Is there a gap in a qutrit chain with the moves 10 ↔ 12 ↔ 21 and 11 ↔ 22?

Each site of an infinite chain has the states |0⟩, |1⟩, |2⟩, and H = Σhᵢ, where hᵢ acts on 2 consecutive sites as 2P₁ + 2P₂ + P₃, with orthogonal projectors on
P₁: 2|10⟩ − |12⟩ + |21⟩
P₂: |11⟩ − |22⟩
P₃: the span of |01⟩, |20⟩
Bound Δ, the infimum of the positive spectrum over all finite defects and domain walls between zero-energy states.

All bounds are rounded outwards (lower ones down, upper ones up). The percentage width comes from the printed bounds, as does the percentage after “at least”, which is rounded down.

Up to period 3, the repeating pattern on which no term acts is 0.

Upper bounds. H maps a finite defect in such patterns only to other shapes and positions of it, and any positive level among these is at least Δ. A search of hundreds of defects for low levels gave these examples:
- …000 2 000… cannot move. On it H = 1.
- …000 1 000… reaches more than 1000 shapes. Keeping 3, 10, 40, 200, 1000 of them, always adding the narrowest neighbour (widths up to 2, 4, 5, 6, 8), and minimizing ⟨H²⟩/⟨H⟩, which ignores zero modes, gives Δ ≤ 1.59, 0.728, 0.692, 0.688, 0.687.

On 3 sites, h₁+h₂ splits the strings on which it acts into connected classes:
001 (and 3 more with this spectrum): 1
010 012 021: [[7,−2,2], [−2,4,−1], [2,−1,1]]/3, characteristic polynomial (x − 1)(3x² − 9x + 1), eigenvalues (9 − √69)/6, 1, (9 + √69)/6
011 022: [[2,−1], [−1,1]], characteristic polynomial x² − 3x + 1, eigenvalues (3 − √5)/2, (3 + √5)/2
100 102 111 120 122 210 212 221: [[4,0,0,−2,0,2,0,0], [0,4,0,0,−2,0,2,0], [0,0,6,0,−3,0,0,−3], [−2,0,0,4,0,−1,0,0], [0,−2,−3,0,4,0,−1,0], [2,0,0,−1,0,5,−2,2], [0,2,0,0,−1,−2,2,−1], [0,0,−3,0,0,2,−1,4]]/3, characteristic polynomial x²(x − 2)(27x⁵ − 243x⁴ + 795x³ − 1158x² + 740x − 168), eigenvalues 0 (×2), 0.548, 0.772, 1.64, 2, …
101 110 112 121 211 220 222: [[7,0,0,−2,2,0,0], [0,7,−2,2,0,−3,0], [0,−2,4,−1,0,0,−3], [−2,2,−1,2,−1,0,0], [2,0,0,−1,4,0,−3], [0,−3,0,0,0,6,0], [0,0,−3,0,−3,0,6]]/3, characteristic polynomial x(9x⁶ − 108x⁵ + 500x⁴ − 1117x³ + 1224x² − 584x + 80), eigenvalues 0, 0.220, 0.885, 1.57, 2.57, …
201: 2

Lower bounds. Let εₘ be the least nonzero level of m consecutive terms with open ends. Terms more than 1 apart commute, so their products are ≥ 0, and ‖h‖ ≤ 2. Squaring the block and adding its translates, as Knabe did, then gives Δ ≥ (mεₘ − 2)/(m − 1), which no length below makes positive. More flexibly, a semidefinite program makes Σᵢⱼhᵢhⱼ/(m − |i − j|) − γΣhᵢ/m + Y⊗1 − 1⊗Y ≥ 0 on the block, where Y acts on the excited states of m − 1 terms, within each class of strings that they connect. Over all translates Y cancels and only distant products are missing, so H² ≥ γH and Δ ≥ γ.
m | largest matrix | εₘ ≥ | in the class of | unknowns in Y | γ | seconds
2 | 8 | 0.1155 | 010 | 4 | fails (≈ −0.82) | 0.02
3 | 23 | 0.1110 | 1000 | 56 | fails (≈ −0.17) | 0.04
4 | 68 | 0.1155 | 00010 | 575 | 0.228 | 0.3
5 | 203 | 0.1155 | 000010 | 5189 | 0.242 | 20

What mattered at m = 4. Each version of that inequality is limited by a worst block state (uncertified), whose products at distance 0, 1, … add up to about the best γ, in units of its energy. With Y = 0 it has ≈0, ≈0, 64, 36% of its energy on successive terms, whereas Y forces equal shares.
version | % of its energy in the leading parts of h | products by distance | γ
Y = 0 | P₃: 64, P₁: 36 | 1.361, −1.653, ≈0, ≈0 | none
no products beyond distance 1 | P₂: 46, P₃: 35, P₁: 19 | 1.653, −1.891 | none
full | P₃: 56, P₂: 27, P₁: 17 | 1.439, −1.367, 0.126, 0.030 | 0.228

So 0.242 ≤ Δ ≤ 0.687, a width of 65% of the upper bound. The level ε₅ ≤ 0.1156, with ≈0, ≈0, ≈0, 68, 32% of its energy on successive terms, lies at least 52% below Δ: the ends put it inside the bulk gap.